Barta and Temple with polynomials for a Coulomb-plus-linear potential in a ball

(a) A particle in the unit ball, with ψ = 0 on the boundary, has H = −∇² + V with V = 2r − 2/r (ħ²/2m = 1). E₀ is its lowest energy with angular momentum ℓ = 1. Enclose E₀.
(b) As in (a), with V = 2r − 4/r.
(c) As in (a), with V = 2r − 6/r.

Bounds are rounded outwards (lower ones down, upper ones up), the second level without V is rounded down, and energy variances are rounded up. Gaps and percentages come from the rounded numbers as printed.

(a) Writing ψ = rYf(r), with Y a spherical harmonic, makes f a radial function in 5 dimensions, with ∇²f = f″ + 4f′/r and weight r⁴.

If f > 0 inside, Barta's inequality gives E₀ ≥ inf U, where U = Hf/f.

For f = (1 − r)(1 − 2r/3) = 1 − 5r/3 + 2r²/3, Hf = 14/(3r) − 10/3 + 2r/3 − 10r²/3 + 4r³/3, and
  r(3 − 2r)(U − 65/4) = 14 − 179r/4 + 77r²/2 − 4r³ = (r − 1/2)²(287/48 − 4r) + (1369/48)(r − 49/74)² ≥ 0
so E₀ ≥ 65/4 = 16.25.

Without V the second level of this sector is j² > 59, with j the second zero of the Bessel function of order 3/2. As for hydrogen, −(1/12)∇² − 2/r ≥ −(1/2)²/(1/12) = −3, which leaves 11/12 of the kinetic energy. As
  V + 2/r = 2r ≥ 0
H's second level is E₁ ≥ 649/12 − 3 > 51 = ρ. If E₁ ≥ ρ, then (H − E₀)(H − ρ) ≥ 0, so a state of mean energy η < ρ and variance σ² gives Temple's bounds η − σ²/(ρ − η) ≤ E₀ ≤ η.

For f = 1 − r − r²/2 + r³/2, (H − 18)f = 2/r − 11 + 12r + 6r² − 10r³ + r⁴. Averaging over the normalized measure, ⟨rⁿ⟩ = 5/(n + 5). Then
  ‖f‖² = ⟨1 − 2r + 2r³ − 3r⁴/4 − r⁵/2 + r⁶/4⟩ = 1 − 5/3 + 5/4 − 5/12 − 1/4 + 5/44 = 1/33
  (f, (H − 18)f) = ⟨2/r − 13 + 22r + r²/2 − 55r³/2 + 14r⁴ + 7r⁵ − 11r⁶/2 + r⁷/2⟩ = 5/2 − 13 + 55/3 + 5/14 − 275/16 + 70/9 + 7/2 − 5/2 + 5/24 = −11/1008
  ‖(H − 18)f‖² = ⟨4/r² − 44/r + 169 − 240r − 28r² + 368r³ − 226r⁴ − 96r⁵ + 112r⁶ − 20r⁷ + r⁸⟩ = 20/3 − 55 + 169 − 200 − 20 + 230 − 1130/9 − 48 + 560/11 − 25/3 + 5/13 = 92/1287
so η = 18 + (−11/1008)/(1/33) = 5927/336 and σ² = (92/1287)/(1/33) − (121/336)² < 2.23. Thus E₀ ≥ 5927/336 − 2.23/(51 − 5927/336) > 17.573.

So 17.573 ≤ E₀ ≤ 17.640, a gap of 0.33% of the kinetic energy (20.3). Numerically (uncertified) E₀ ≈ 17.6069. On the same scale the lower bounds 16.250 and 17.573 miss it by 6.7% and 0.17%, and the upper by 0.16%.

(b) For f = (1 − r)(1 − 2r/3) = 1 − 5r/3 + 2r²/3, Hf = 8/(3r) − 2r/3 − 10r²/3 + 4r³/3, and
  r(3 − 2r)(U − 103/8) = 8 − 245r/8 + 127r²/4 − 4r³ = (r − 1/2)²(663/32 − 4r) + (225/32)(r − 19/30)² ≥ 0
so E₀ ≥ 103/8 = 12.875.

As for hydrogen, −(1/6)∇² − 4/r ≥ −1²/(1/6) = −6, which leaves 5/6 of the kinetic energy. As
  V + 4/r = 2r ≥ 0
H's second level is E₁ ≥ 295/6 − 6 > 43 = ρ.

For f = 1 − 5r/3 + 2r²/3, (H − 14)f = 8/(3r) − 14 + 68r/3 − 38r²/3 + 4r³/3. Averaging over the normalized measure, ⟨rⁿ⟩ = 5/(n + 5). Then
  ‖f‖² = ⟨1 − 10r/3 + 37r²/9 − 20r³/9 + 4r⁴/9⟩ = 1 − 25/9 + 185/63 − 25/18 + 20/81 = 19/1134
  (f, (H − 14)f) = ⟨8/(3r) − 166/9 + 430r/9 − 538r²/9 + 338r³/9 − 32r⁴/3 + 8r⁵/9⟩ = 10/3 − 166/9 + 1075/27 − 2690/63 + 845/36 − 160/27 + 4/9 = −1/252
  ‖(H − 14)f‖² = ⟨64/(9r²) − 224/(3r) + 2852/9 − 6320r/9 + 7880r²/9 − 5504r³/9 + 1988r⁴/9 − 304r⁵/9 + 16r⁶/9⟩ = 320/27 − 280/3 + 2852/9 − 15800/27 + 39400/63 − 3440/9 + 9940/81 − 152/9 + 80/99 = 200/6237
so η = 14 + (−1/252)/(19/1134) = 523/38 and σ² = (200/6237)/(19/1134) − (9/38)² < 1.86. Thus E₀ ≥ 523/38 − 1.86/(43 − 523/38) > 13.699.

So 13.699 ≤ E₀ ≤ 13.764, a gap of 0.32% of the kinetic energy (20.4). Numerically (uncertified) E₀ ≈ 13.7465. On the same scale the lower bounds 12.875 and 13.699 miss it by 4.3% and 0.23%, and the upper by 0.086%.

(c) For f = (1 − r)(1 − 2r/3) = 1 − 5r/3 + 2r²/3, Hf = 2/(3r) + 10/3 − 2r − 10r²/3 + 4r³/3, and
  r(3 − 2r)(U − 25/3) = 2 − 13r + 68r²/3 − 4r³ = (r − 1/3)²(191/12 − 4r) + (49/12)(r − 5/21)² ≥ 0
so E₀ ≥ 25/3 > 8.3333.

For f = (1 − r)(1 − r + r²/4) = 1 − 2r + 5r²/4 − r³/4, Hf = 2/r − 1/2 − r − 5r²/2 + 5r³/2 − r⁴/2, and
  r(2 − r)²(U − 46/5) = 8 − 154r/5 + 194r²/5 − 86r³/5 + 2r⁴ = (r − 2/3)²[(1 − r)(188/15 − 2r) + 91/36] + (125/36)(r − 46/75)² ≥ 0
so E₀ ≥ 46/5 = 9.2.

As for hydrogen, −(1/4)∇² − 6/r ≥ −(3/2)²/(1/4) = −9, which leaves 3/4 of the kinetic energy. As
  V + 6/r = 2r ≥ 0
H's second level is E₁ ≥ 177/4 − 9 > 35 = ρ.

For f = 1 − 9r/5 + 9r²/10 − r³/10, (H − 10)f = 6/(5r) − 41/5 + 82r/5 − 12r² + 14r³/5 − r⁴/5. Averaging over the normalized measure, ⟨rⁿ⟩ = 5/(n + 5). Then
  ‖f‖² = ⟨1 − 18r/5 + 126r²/25 − 86r³/25 + 117r⁴/100 − 9r⁵/50 + r⁶/100⟩ = 1 − 3 + 18/5 − 43/20 + 13/20 − 9/100 + 1/220 = 4/275
  (f, (H − 10)f) = ⟨6/(5r) − 259/25 + 806r/25 − 2451r²/50 + 1999r³/50 − 442r⁴/25 + 102r⁵/25 − 23r⁶/50 + r⁷/50⟩ = 3/2 − 259/25 + 403/15 − 2451/70 + 1999/80 − 442/45 + 51/25 − 23/110 + 1/120 = −859/277200
  ‖(H − 10)f‖² = ⟨36/(25r²) − 492/(25r) + 533/5 − 7444r/25 + 11812r²/25 − 440r³ + 5978r⁴/25 − 1844r⁵/25 + 316r⁶/25 − 28r⁷/25 + r⁸/25⟩ = 12/5 − 123/5 + 533/5 − 3722/15 + 11812/35 − 275 + 5978/45 − 922/25 + 316/55 − 7/15 + 1/65 = 2477/225225
so η = 10 + (−859/277200)/(4/275) = 39461/4032 and σ² = (2477/225225)/(4/275) − (859/4032)² < 0.711. Thus E₀ ≥ 39461/4032 − 0.711/(35 − 39461/4032) > 9.7587.

So 9.7587 ≤ E₀ ≤ 9.7870, a gap of 0.14% of the kinetic energy (20.8). Numerically (uncertified) E₀ ≈ 9.77640. On the same scale the lower bounds 8.3333, 9.2000 and 9.7587 miss it by 6.9%, 2.8% and 0.085%, and the upper by 0.051%.